Spin-3/2 Ising model on the close-packed bilayer, with J₁, J₁′, h and D

The infinite close-packed bilayer consists of the integer points (x, y, z) with z = 0 or 1 and x − y ≡ z mod 3, with metric R² = x² + xy + y² + 2z². Each site has a doubled spin S = ±1 or ±3, and H = Σ J SᵢSⱼ + Σ D Sᵢ² − Σ h Sᵢ, counting each pair once, with couplings labelled by symmetry class.

class | R² | example | pairs per site
1 | 3 | (0,0,0) to (1,1,0), Δz = 0 | 3
1′ | 3 | (0,0,0) to (1,0,1), Δz = ±1 | 3/2

Bound the ground-state energy per site, E₀, for (J₁, J₁′, h, D) = (4, 2, 85, 2), (12, 11, 28, 23), (3, 2, 1, 6) and (6, −1, 12, 1).

With spatial averages M = ⟨S⟩, Q = ⟨S²⟩ and C = ⟨SᵢSⱼ⟩, the energy per site is E = 3J₁C₁ + (3/2)J₁′C₁′ − hM + DQ. An inequality that holds in every state of a small cluster can be averaged over all the cluster's symmetry images. That makes it a linear constraint on these moments in any configuration, periodic or not. Below, a, b, c, … are the values on a cluster's sites, in order, and brackets give the classes of their pairs. Each step adds a constraint that the last optimum violates, and minimizes E again. The steps were picked from a wider search, with the final certificate known.

For (4, 2, 85, 2), E = −85M + 2Q + 12C₁ + 3C₁′. Term by term, E ≥ −388 at the moments (M, Q, C₁, C₁′) = (3, 1, −9, −9).
On the site a (0,0,0), ⟨(a−2)²⟩ = 4 − 4M + Q ≥ 1, as the sum is odd, so L₁ = 3 − 4M + Q ≥ 0. It was −8 at the last optimum; now linear programming gives E ≥ −372 at (3, 9, −9, −9).
On (0,0,0), (1,1,0) [in class 1], (a+b−3)² ≥ 1 gives L₂ = 4 − 6M + Q + C₁ ≥ 0. It was −14; now E ≥ −204 at (3, 9, 5, −9).
On (0,0,0), (1,0,1) [in class 1′], (a+b−3)² ≥ 1 gives L₃ = 4 − 6M + Q + C₁′ ≥ 0. It was −14; now E ≥ −521/3 at (2/3, 9, −9, −9).
On the sites of L₂, (a+b−1)² ≥ 1 gives L₄ = −2M + Q + C₁ ≥ 0. It was −4/3; now E ≥ −172 at (1, 9, −7, −7).
On the sites of L₂, −3a − 3b + ab ≥ −9 in all 4² states, so L₅ = 9 − 6M + C₁ ≥ 0. It was −4; now E ≥ −377/3 at (2/3, 9, −5, −9).
On the regular tetrahedron a (2,−1,0), b (0,0,0), c (1,1,0), d (1,0,1) [ab, ac, bc in class 1; ad, bd, cd in 1′], ⟨(a+b+c+d−7)²⟩ = 49 − 56M + 4Q + 6C₁ + 6C₁′ ≥ 1, so L₆ = 24 − 28M + 2Q + 3C₁ + 3C₁′ ≥ 0. It was −56/3; now E ≥ −114 at (3, 9, 9, 5).
On the sites of L₆, ⟨(a+b+c+d−9)²⟩ = 81 − 72M + 4Q + 6C₁ + 6C₁′ ≥ 1, so L₇ = 40 − 36M + 2Q + 3C₁ + 3C₁′ ≥ 0. It was −8; now E ≥ −111 at (2, 5, 3, 13/3).
The certificate is E + 111 = 9L₅ + (5/8)L₆ + (3/8)L₇, in which no term is negative. From above, a search of periodic cells suggests S = −1 at (0,0,0), (0,2,1); otherwise S = +3, with periods (2,2,0), (−2,4,0) (8-site cell). Per cell SᵢSⱼ sums to 72 over 24 and 36 over 12 pairs, and the moments are (2, 7, 3, 3), so E₀ = −111.
Relative to the ordering energy (a uniformly random configuration’s energy minus this one’s), 10 + 111 = 121, the gap went 229%, 216%, 77%, 52%, 50%, 12%, 2.5%, 0, and dropping one constraint reopens it to 30% (L₅), 7.6% (L₆) or 2.5% (L₇). The simpler choice of S = +1 where x ≡ 0 mod 3; otherwise S = +3 (6-site cell) has moments (7/3, 19/3, 5, 49/9), so the certificate's nonzero term is L₆ = 8/3, and it lies (5/8)·(8/3) = 5/3 above the lower bound.

For (12, 11, 28, 23), E = −28M + 23Q + 36C₁ + (33/2)C₁′. With L₁ to L₇, E ≥ −639/2 at (−3, 3, −9, −9).
On the sites of L₂, (a+b+1)² ≥ 1 gives L₈ = 2M + Q + C₁ ≥ 0. It was −12; now E ≥ −7827/34 at (−6/17, 9, −141/17, −9).
On (0,0,0), (1,1,0), (1,0,1) [ab in 1; ac, bc in 1′], (a+b+c)² ≥ 1 gives L₉ = −1 + 3Q + 2C₁ + 4C₁′ ≥ 0. It was −452/17; now E ≥ −150 at (0, 9, −9, −2).
On (0,0,0), (1,1,0), (−1,2,0) [all pairs in class 1], (a+b+c−2)² ≥ 1 gives L₁₀ = 1 − 4M + Q + 2C₁ ≥ 0. It was −8; now E ≥ −133/2 at (−1, 9, −7, −3).
On the sites of L₁₀, (a+b+c)² ≥ 1 gives L₁₁ = −1 + 3Q + 6C₁ ≥ 0. It was −16; now E ≥ −179/6 at (1/3, 9, −13/3, −13/3).
On the sites of L₆, ⟨(a+b+c+d−1)²⟩ = 1 − 8M + 4Q + 6C₁ + 6C₁′ ≥ 1, so L₁₂ = −4M + 2Q + 3C₁ + 3C₁′ ≥ 0. It was −28/3; now E ≥ 7/2 at (1/3, 1, −1/3, 1/9).
The certificate is E − 7/2 = (3/2)L₁₀ + (11/4)L₁₁ + (11/2)L₁₂ + (9/4)(−1 + Q). Take S = −1 where x + y ≡ 0 mod 3; otherwise S = +1 (6-site cell). Per cell SᵢSⱼ sums to −6 over 18 and 1 over 9 pairs, which matches the optimum, so E₀ = 7/2.
Relative to the ordering energy, 115 − 7/2 = 223/2, the gap went 290%, 210%, 138%, 63%, 30%, 0, and dropping one constraint reopens it to 23% (L₁₁) or 30% (L₁₂). Dropping just L₁₀ costs nothing. For general couplings the multipliers are (h − 2J₁′)/4 on L₁₀, (6J₁ − J₁′ − h)/12 on L₁₁, J₁′/2 on L₁₂ and (4D − 6J₁ − J₁′)/4 on (−1 + Q). Varying h alone, the proof holds for 22 ≤ h ≤ 61. Below 22 the structure is beaten by S = −1 where x + y ≡ 0 mod 2; otherwise S = +1 (4-site cell), with moments (0, 1, −1/3, −1/3).

For (3, 2, 1, 6), E = −M + 6Q + 9C₁ + 3C₁′. With L₁ to L₁₂, E ≥ 2 at (0, 1, −1/3, −1/3).
The certificate is E − 2 = (9/16)L₉ + (19/16)L₁₁ + (1/4)L₁₂ + (1/4)(−1 + Q). Take S = −1 where x + y ≡ 0 mod 2; otherwise S = +1 (4-site cell). Per cell SᵢSⱼ sums to −4 over 12 and −2 over 6 pairs, which matches the optimum, so E₀ = 2.
Relative to the ordering energy, 30 − 2 = 28, dropping one constraint reopens the gap to 3.6% (L₉), 39% (L₁₁) or 1.2% (L₁₂). As M = (3/16)L₉ + (1/16)L₁₁ − (1/4)L₁₂ − (1/4)(−1 + Q), any configuration within ε of E₀ has −ε ≤ M ≤ (1/3)ε.

For (6, −1, 12, 1), E = −12M + Q + 18C₁ − (3/2)C₁′. With L₁ to L₁₂, E ≥ −173/2 at (1/3, 9, −13/3, 9).
On the sites of L₁₀, ab + ac + bc ≥ −9 in all 4³ states, so L₁₃ = 3 + C₁ ≥ 0. It was −4/3; now E ≥ −141/2 at (1, 9, −3, 9).
On the regular tetrahedron a (2,−1,0), b (0,0,0), c (1,1,0), d (1,0,1), add these lines, whose means follow the arrows:
  3d − 3(a + b + c) → −6M
  ab + ac + bc → 3C₁
  −(ad + bd + cd) → −3C₁′
Over 4⁴ states the least sum is −18, so L₁₄ = 6 − 2M + C₁ − C₁′ ≥ 0. It was −8; now E ≥ −117/2 at (1, 9, −3, 1).
The certificate is E + 117/2 = (5/6)L₅ + L₁₀ + (41/3)L₁₃ + (3/2)L₁₄. Take S = −3 where x ≡ 0 mod 3; otherwise S = +3 (6-site cell). Per cell SᵢSⱼ sums to −54 over 18 and 9 over 9 pairs, which matches the optimum, so E₀ = −117/2.
Relative to the ordering energy, 5 + 117/2 = 127/2, the gap went 44%, 19%, 0, and dropping one constraint reopens it to 4.2% (L₁₀), 25% (L₁₃) or 19% (L₁₄). Dropping just L₅ costs nothing. For general couplings the multipliers are (3J₁′ + h − 4D)/6 on L₅, D on L₁₀, (18J₁ + 6J₁′ − h − 8D)/6 on L₁₃ and −3J₁′/2 on L₁₄. Varying h alone, the proof holds for 7 ≤ h ≤ 94.

The searches whose results were kept took 0.4 s.